Building a superpotential for a harmonic trap with a Gaussian dimple, one function at a time

In the continuum in three dimensions, H = −½∇² + V(r) (ħ = 1, unit mass), with V(r) = r²/2 − 20e^(−2r²). Bound the lowest level E with ℓ = 0 and with ℓ = 1 by factorizing H. Errors are relative to the kinetic energy.

Bounds are rounded outwards (lower ones down, upper ones up). Errors come from the printed numbers, unless stated otherwise.

For ℓ = 0 and any φ(r), let A = d/dr − 1/r + φ. On reduced radial functions H = ½A†A + L, where L = V + ½(φ′ + 2φ/r − φ²), so E ≥ inf L (Barta), as A†A ≥ 0. If the solution of Au = 0 has a finite norm and energy, it gives the upper bound ⟨L⟩. Maximizing inf L is a convex problem. Of 33 candidate terms, each step adds the one that does best and can be rounded and proved in interval arithmetic, with near ties going to the shorter formula. A few of the others, picked by rank, are compared with it, using unrounded and uncertified optima. The tables give each step's bounds, L at a few radii, and the time to round and prove the lower bound. Errors are measured from the middle of the node count's interval.

1. Alone, r/√(0.25 + r²) leaves an error of 17%. Using r e^(−0.5r) instead would make it 1.6 times as large, and using r e^(−0.25r²) instead would make it 2.5 times as large. With φ = 4.5r/√(0.25 + r²), L = 0.5r² + 6.75/√(0.25 + r²) − 10.125r²/(0.25 + r²) − 2.25r²/(0.25 + r²)^(3/2) − 20e^(−2r²) ≥ −9.25, tightest at r ≈ 0.43. Here u = r exp(−4.5√(0.25 + r²)).
2. Adding r e^(−4r²) removes 72% of the error. That gain would be 70% as large with r/(0.25 + r²), under 1% with √(2 + r) and under 1% with a constant. With φ = 5.31r/√(0.25 + r²) − 2.4r e^(−4r²), L = 0.5r² + 7.965/√(0.25 + r²) − 14.09805r²/(0.25 + r²) − 2.655r²/(0.25 + r²)^(3/2) − 20e^(−2r²) − 3.6e^(−4r²) + 9.6r²e^(−4r²) + 12.744r²e^(−4r²)/√(0.25 + r²) − 2.88r²e^(−8r²) ≥ −8.67, tightest at r ≈ 0.38. Here u = r exp(−5.31√(0.25 + r²) − 0.3e^(−4r²)).
3. Adding r e^(−0.5r) removes 66% of the error. That gain would be 95% as large with r, under 1% with √(2 + r) and under 1% with a constant. With φ = 8r/√(0.25 + r²) − 4.3r e^(−4r²) − 3.833r e^(−0.5r), φ′ = 16/(1 + 4r²)^(3/2) + 4.3(8r² − 1)e^(−4r²) + 1.9165(r − 2)e^(−0.5r) and L ≥ −8.517, tightest at r ≈ 0.35 and 0.79.
4. Adding r/√(0.04 + r²) removes 38% of the error. That gain would be 77% as large with r/(0.04 + r²). With φ = 7.1r/√(0.25 + r²) − 3.5r e^(−4r²) − 2.17r e^(−0.5r) − 0.171r/√(0.04 + r²), φ′ = 14.2/(1 + 4r²)^(3/2) + (28r² − 3.5)e^(−4r²) + 1.085(r − 2)e^(−0.5r) − 0.855/(1 + 25r²)^(3/2) and L ≥ −8.488, tightest at r ≈ 0, 0.37 and 0.81.
5. Adding r/(0.04 + r²) removes 80% of the error. That gain would be 97% as large with r/√(4 + r²). With φ = 8r/√(0.25 + r²) − 3r e^(−4r²) − 1.9r e^(−0.5r) − 1.316r/√(0.04 + r²) + 0.1288r/(0.04 + r²), φ′ = 16/(1 + 4r²)^(3/2) + (24r² − 3)e^(−4r²) + 0.95(r − 2)e^(−0.5r) − 6.58/(1 + 25r²)^(3/2) − 3.22(1 + 5r)(5r − 1)/(1 + 25r²)² and L ≥ −8.4496, tightest at r ≈ 0.15, 0.38, 0.71 and 2.0.

A validated node count gives −8.4397698 < E < −8.4397697, with a kinetic energy near 4.76.
step | lower | error | upper | error | L(0.07) | L(0.24) | L(0.42) | L(0.65) | L(1) | time
1 | −9.25 | 17% | −8.384 | 1.2% | −6.71 | −8.28 | −9.24 | −8.23 | −5.88 | 20 ms
2 | −8.67 | 4.8% | −8.4376 | 0.046% | −7.77 | −8.44 | −8.65 | −8.30 | −7.94 | 70 ms
3 | −8.517 | 1.6% | −8.43947 | 0.0063% | −8.070 | −8.408 | −8.492 | −8.465 | −8.335 | 0.1 s
4 | −8.488 | 1.0% | −8.439693 | 0.0016% | −8.343 | −8.393 | −8.478 | −8.451 | −8.409 | 0.2 s
5 | −8.4496 | 0.21% | −8.439721 | 0.0010% | −8.3949 | −8.4399 | −8.4483 | −8.4460 | −8.319 | 0.3 s

Refitting without one term multiplies the final unrounded error by 40 (r/√(0.25 + r²)), 16 (r e^(−4r²)), 9.6 (r e^(−0.5r)), 5.6 (r/√(0.04 + r²)) and 4.9 (r/(0.04 + r²)). At step 5 the dual optimum (uncertified), the lowest-energy distribution that these terms can't rule out, puts probabilities 0.169, 0.540, 0.284 and 0.007 at r ≈ 0.163, 0.386, 0.704 and 2.04. Its ⟨r⟩ ≈ 0.450 and ⟨V⟩ ≈ −13.2 compare with the true 0.446 and −13.2.

For ℓ = 1, L = V + ½(φ′ + 4φ/r − φ²).

1. Alone, r/(1 + r²) leaves an error of 6.4%. Using r e^(−r) instead would make it 1.5 times as large, and using r/√(0.25 + r²) instead would make it 1.6 times as large. With φ = 8r/(1 + r²), L = 0.5r² + 20/(1 + r²) − 40r²/(1 + r²)² − 20e^(−2r²) ≥ −2.68, tightest at r ≈ 0.67. Here u = r² (1 + r²)⁻⁴.
2. Adding r e^(−4r²) removes 72% of the error. That gain would be 89% as large with r/(4 + r²). With φ = 8.1r/(1 + r²) − 1.05r e^(−4r²), L = 0.5r² + 20.25/(1 + r²) − 40.905r²/(1 + r²)² − 20e^(−2r²) − 2.625e^(−4r²) + 4.2r²e^(−4r²) + 8.505r²e^(−4r²)/(1 + r²) − 0.55125r²e^(−8r²) ≥ −2.4, tightest at r ≈ 0.70. Here u = r² (1 + r²)^(−4.05) exp(−0.13125e^(−4r²)).
3. Adding r e^(−0.5r) removes 93% of the error. That gain would be 97% as large with r/√(0.25 + r²). With φ = 6.63r/(1 + r²) − 0.866r e^(−4r²) + 1.426r e^(−0.5r), φ′ = −6.63(1 + r)(r − 1)/(1 + r²)² + 0.866(8r² − 1)e^(−4r²) + 0.713(2 − r)e^(−0.5r) and L ≥ −2.297, tightest at r ≈ 0.32, 0.68 and 1.3.

A validated node count gives −2.289253 < E < −2.289252, with a kinetic energy near 6.14.
step | lower | error | upper | error | L(0.2) | L(0.42) | L(0.65) | L(0.94) | L(2) | time
1 | −2.68 | 6.4% | −2.275 | 0.23% | −0.69 | −2.06 | −2.67 | −2.32 | −0.41 | 20 ms
2 | −2.4 | 1.8% | −2.2825 | 0.11% | −2.31 | −2.29 | −2.38 | −2.26 | −0.50 | 70 ms
3 | −2.297 | 0.13% | −2.28899 | 0.0043% | −2.2754 | −2.2929 | −2.2966 | −2.2794 | −1.553 | 0.1 s

At step 3 the dual optimum (uncertified), the lowest-energy distribution that these terms can't rule out, puts probabilities 0.20, 0.68 and 0.12 at r ≈ 0.310, 0.686 and 1.31. Its ⟨r⟩ ≈ 0.686 and ⟨V⟩ ≈ −8.41 compare with the true 0.682 and −8.43.

These factorizations alone put the excitation energy between 6.142 and 6.161.